Bounds on the spin states of ions of spin 1/2 and 1 joined by a ligand at 90°

The cluster has five orbitals and seven electrons, with model parameters in eV:
- ion A: orbital d₁ at ε = 1; U = 4
- ligand L: orbitals x and y at ε = −6; U = 3, J = 0.6
- ion B: orbitals d₁ and d₂ at ε = −1.8; U = 4, J = 0.6
Each atom has Σ εᵢnᵢ + U Σ nᵢ↑nᵢ↓, plus Kanamori's (U − 5J/2)nᵢnⱼ − 2J Sᵢ·Sⱼ + J(c†ᵢ↑c†ᵢ↓cⱼ↓cⱼ↑ + h.c.) for each pair of its orbitals. The hopping −t Σσ (c†ᵢσ cⱼσ + h.c.) has t = 0.85 for A(d₁)–L(x), A(d₁)–L(y) and B(d₁)–L(y); t = −0.85 for B(d₁)–L(x).

E(S) is this finite model's lowest energy with total spin S, measured from −12.4 eV, the rounded minimum without hopping. Which spin is lowest, and how much of the Hilbert space does a proof need?

Bounds are rounded outwards (lower ones down, upper ones up, after a tiny safety margin that can shift even round values). Unless stated otherwise, differences and percentages come from the printed numbers, and those marked ≤ are rounded up.

Write n(s) for an atom with n electrons and spin s. The atomic multiplets used below are
- A: 0(0) at 0; 1(1/2) at 1; 2(0) at 6
- L: 2(1) at −10.8; 2(0) at −9.6 and −8.4; 3(1/2) at −12; 4(0) at −12
- B: 1(1/2) at −1.8; 2(1) at −1.4; 2(0) at −0.2; 3(1/2) at 3.6

Sort the states of spin S into classes by the multiplet on each atom. If a state's parts have lengths xₖ, then ⟨H⟩ ≥ Σ fₖxₖ² − 2Σ τₖₗxₖxₗ, where fₖ is class k's atomic energy and τₖₗ, for l < k, is the norm of the hopping between two classes. So this comparison matrix's lowest eigenvalue bounds E(S) from below. H also conserves the parity of the electron count in each of {A(d₁), L(x), L(y), B(d₁)} and B(d₂), so each parity sector can have its own matrix, and E(S) is at least the least of their bounds. Numerically a lowest state lies in (even, odd) for S = 1/2 and 3/2. There the matrix has 10 classes for S = 1/2 and four classes for S = 3/2.

class | A L B | f | τ to earlier rows, S = 1/2 | τ to earlier rows, S = 3/2 | x² at the bound, S = 3/2 | true weight
1 | 1(1/2) 4(0) 2(1) | 0 | – | – | 0.905 | 0.905
2 | 1(1/2) 4(0) 2(0) | 1.2 | – | no such state | – | –
3 | 0(0) 4(0) 3(1/2) | 4 | – | no such state | – | –
4 | 2(0) 4(0) 1(1/2) | 4.6 | – | no such state | – | –
5 | 1(1/2) 3(1/2) 3(1/2) | 5 | 1.20 to 1, 1.20 to 2, 1.70 to 3 | 1.20 to 1 | 0.047 | 0.047
6 | 2(0) 3(1/2) 2(1) | 5 | 1.20 to 1, 1.47 to 4 | 1.20 to 1 | 0.046 | 0.046
7 | 2(0) 3(1/2) 2(0) | 6.2 | 1.20 to 2, 0.850 to 4 | no such state | – | –
8 | 2(0) 2(1) 3(1/2) | 11.2 | 1.20 to 5, 0.601 to 6, 1.04 to 7 | 1.20 to 5, 1.20 to 6 | 0.002 | 0.002
9 | 2(0) 2(0) 3(1/2) | 12.4 | 1.20 to 5, 1.04 to 6, 0.601 to 7 | no such state | – | –
10 | 2(0) 2(0) 3(1/2) | 13.6 | 1.20 to 5, 1.04 to 6, 0.601 to 7 | no such state | – | –

With their entries unrounded, the matrices' lowest eigenvalues are at least −0.70848 and −0.54536. Next, keep all states below a cut in f. Alone they give an upper bound. Keeping their coupling to the rest, whose own block is replaced by floors from its comparison matrix, gives a lower bound. For S = 3/2 the cuts keep 1, 1, 7, 7 and 10 of 10 states. The last row is a verified diagonalization, and the others took 0.1 s in all.

method | E(1/2) | E(3/2)
classes by charge alone | ≥ −0.9183 | ≥ −0.5503
classes by multiplet | ≥ −0.8045 | ≥ −0.5503
classes by multiplet and parity | ≥ −0.7085 | ≥ −0.5454
cut at 1 eV | [−0.709, 0.001] | [−0.546, 0.001]
cut at 3 eV | [−0.709, 0.001] | [−0.546, 0.001]
cut at 6 eV | [−0.5456, −0.5232] | [−0.5454, −0.5232]
cut at 10 eV | [−0.5438, −0.5232] | [−0.5454, −0.5232]
cut at 16 eV | [−0.5438, −0.5437] | [−0.5454, −0.5453]
all states | [−0.54377, −0.54376] | [−0.54536, −0.54535]

For S = 3/2 the multiplet bound in the sector shown is tight to 10⁻⁶ eV before rounding. The ground state is a quartet, and the doublet is 1.58 to 1.60 meV higher. Given its upper bound, the rows down to the cut at 10 eV already exclude the other spin shown. Comparing the bounds by multiplet and parity with each other would wrongly favour S = 1/2.

With every hopping scaled, the bound by multiplet and parity and a numerical eigenvector give these brackets.

factor | E(1/2) | E(3/2) | width/|E(3/2)|
0.25 | [−0.03665, −0.03597] | [−0.03599, −0.03598] | ≤0.03%
0.5 | [−0.154, −0.142] | [−0.14227, −0.14226] | ≤0.01%
1.5 | [−1.785, −1.149] | [−1.15520, −1.15519] | ≤0.01%
2 | [−3.233, −1.902] | [−1.91571, −1.91570] | ≤0.01%